Closed-form bounds for a C₂₃H₁₇ radical with four hexagons in the Hubbard model

The molecule is C₂₃H₁₇, with the SMILES C=Cc1ccc([CH]c2ccccc2)c2cc3ccccc3cc12. Its 23 carbons, numbered in that order, have one π orbital each, and the 26 bonds are 1–2–…–13, 14–15–…–23, 3–23, 6–14, 8–13, 14–23 and 16–21. The Hamiltonian is H = −t Σ hᵢⱼ + U Σ nᵢ↑nᵢ↓, where hᵢⱼ = Σσ (c†ᵢσ cⱼσ + h.c.) hops along a bond. Here t = 1 and U = 4, so energies are in units of t.

We bracket E₀, the lowest energy of this finite lattice model with 23 π electrons, from the bond graph and its spectrum. Working figures are rounded, while bounds come from interval arithmetic.

Bounds are rounded outwards (lower ones down, upper ones up), and working figures to the nearest. Gaps and percentages come from the printed bounds, and a percentage after “at least” is rounded down.

The graph is bipartite, with the 12 atoms 1, 3, 5, 7, 9, 11, 13, 14, 16, 18, 20 and 22 on one sublattice and 11 on the other, so by Lieb's theorem the ground state has spin 1/2. Its adjacency matrix A has one zero eigenvalue, and the others are ±x, where y = x² solves y¹¹ − 26y¹⁰ + 289y⁹ − … − 252 = 0. So x = 2.4844, 2.1738, 2.0528, 1.6885, 1.4726, 1.2839, 1.1579, 1 (twice), 0.8052 and 0.4810. Dropping the repulsion gives E₀ ≥ −2Σx ≥ −31.201.

At half filling the repulsion equals 2Σ(nᵢ − 1)². Shared equally among each atom's bonds, it leaves 26 dimers, whose lowest states are singlets at w/2 − √(w²/4 + 4), with w the mean of 4/degree over the two ends.

degrees | bonds | w | energy ≥
1 and 2 | 1 | 3 | −1.0000
2 and 2 | 8 | 2 | −1.2361
2 and 3 | 13 | 5/3 | −1.3334
3 and 3 | 4 | 4/3 | −1.4416

These add up to −33.9894, worse than dropping the repulsion. Give each atom all of its repulsion and half of each hop. Its d neighbours act as one orbital with hopping √d/2, so that star's lowest energy is 1 − √(1 + d). With one of degree 1, 15 of degree 2 and seven of degree 3, E₀ ≥ −0.4143 − 15×0.7321 − 7×1.0000 = −18.3958.

Langer and Mattis's bound splits H − 23 by spin, into two copies of Tσ + Σsᵢ(nᵢσ − ½), where Tσ is one spin's hopping and sᵢ = 2nᵢ,−σ − 1 = ±1 is conserved. With s the diagonal matrix of those signs, each is at least −½tr√(A² + 1 − (As + sA)). Changing sign on one sublattice reverses only the last term, so by concavity it can be dropped:
E₀ ≥ 23 − tr√(A² + 1) ≈ 23 − 2(2.6781 + 2.3928 + 2.2834 + 1.9624 + 1.7800 + 1.6274 + 1.5299 + 2×1.4142 + 1.2839 + 1.1097) − 1 = −16.9520, and the certified bound is E₀ ≥ −16.953.

For upper bounds, let the two spins fill the negative levels of −A with opposite staggered potentials ±Δ. At Δ = 1.5, with ω = √(x² + Δ²), each eigenvalue ±x contributes −x²/ω to the hopping energy and Δ/ω to the total staggered moment.

x | eigenvalues | ω | x²/ω | Δ/ω
2.4844 | 2 | 2.9021 | 2.1268 | 0.5169
2.1738 | 2 | 2.6411 | 1.7892 | 0.5679
2.0528 | 2 | 2.5424 | 1.6575 | 0.5900
1.6885 | 2 | 2.2585 | 1.2624 | 0.6642
1.4726 | 2 | 2.1020 | 1.0317 | 0.7136
1.2839 | 2 | 1.9744 | 0.8349 | 0.7597
1.1579 | 2 | 1.8949 | 0.7075 | 0.7916
1.0000 | 4 | 1.8028 | 0.5547 | 0.8320
0.8052 | 2 | 1.7025 | 0.3808 | 0.8811
0.4810 | 2 | 1.5752 | 0.1469 | 0.9523
0.0000 | 1 | 1.5000 | 0.0000 | 1.0000

The hopping energy is −22.0942, and the moment per atom is m = 0.74794. Each atom's double occupancy is (1 − mᵢ²)/4, and uneven moments only lower the total, so this spin-density wave's repulsion is at most 23(1 − m²) ≈ 10.1335, and E₀ ≤ −11.960. A self-consistent unrestricted determinant reaches −12.006, with |n↑ − n↓| = 0.87 (1), 0.78 (7), 0.77 (2, 4, 5, 9, 13, 15, 17, 20, 22), 0.76 (10, 11, 12, 18, 19), 0.68 (3, 6, 14, 23) and 0.67 (8, 16, 21) on the atoms in brackets.

A product of singlets puts the six-electron ground state on the hexagons {3, 4, 5, 6, 14, 23}, {8, 9, 10, 11, 12, 13} and {16, 17, 18, 19, 20, 21} (at most −3.6687 each) and the two-electron one on 1–2 (2 − √8 = −0.8284), and leaves one electron on each of atoms 7, 15 and 22. The other seven bonds average to zero, so E₀ ≤ −11.834.

With the unrestricted determinant, −16.953 ≤ E₀ ≤ −12.006, a gap of 41% of that state's binding energy from separate atoms. A matrix-product state of bond dimension 200 reaches −14.608, so at least 52% of that gap is on the upper side. Redoing the closed-form constructions at other U gives:

U | E₀ ≥ | ≤ spin-density wave | ≤ product of singlets | gap to the best of these
0.5 | −28.600 | −28.330 | −23.591 | 0.95%
1 | −26.287 | −25.468 | −21.364 | 3.2%
2 | −22.422 | −19.818 | −17.464 | 13%
8 | −10.967 | −6.353 | −6.616 | 66%
16 | −6.164 | −3.230 | −3.427 | 80%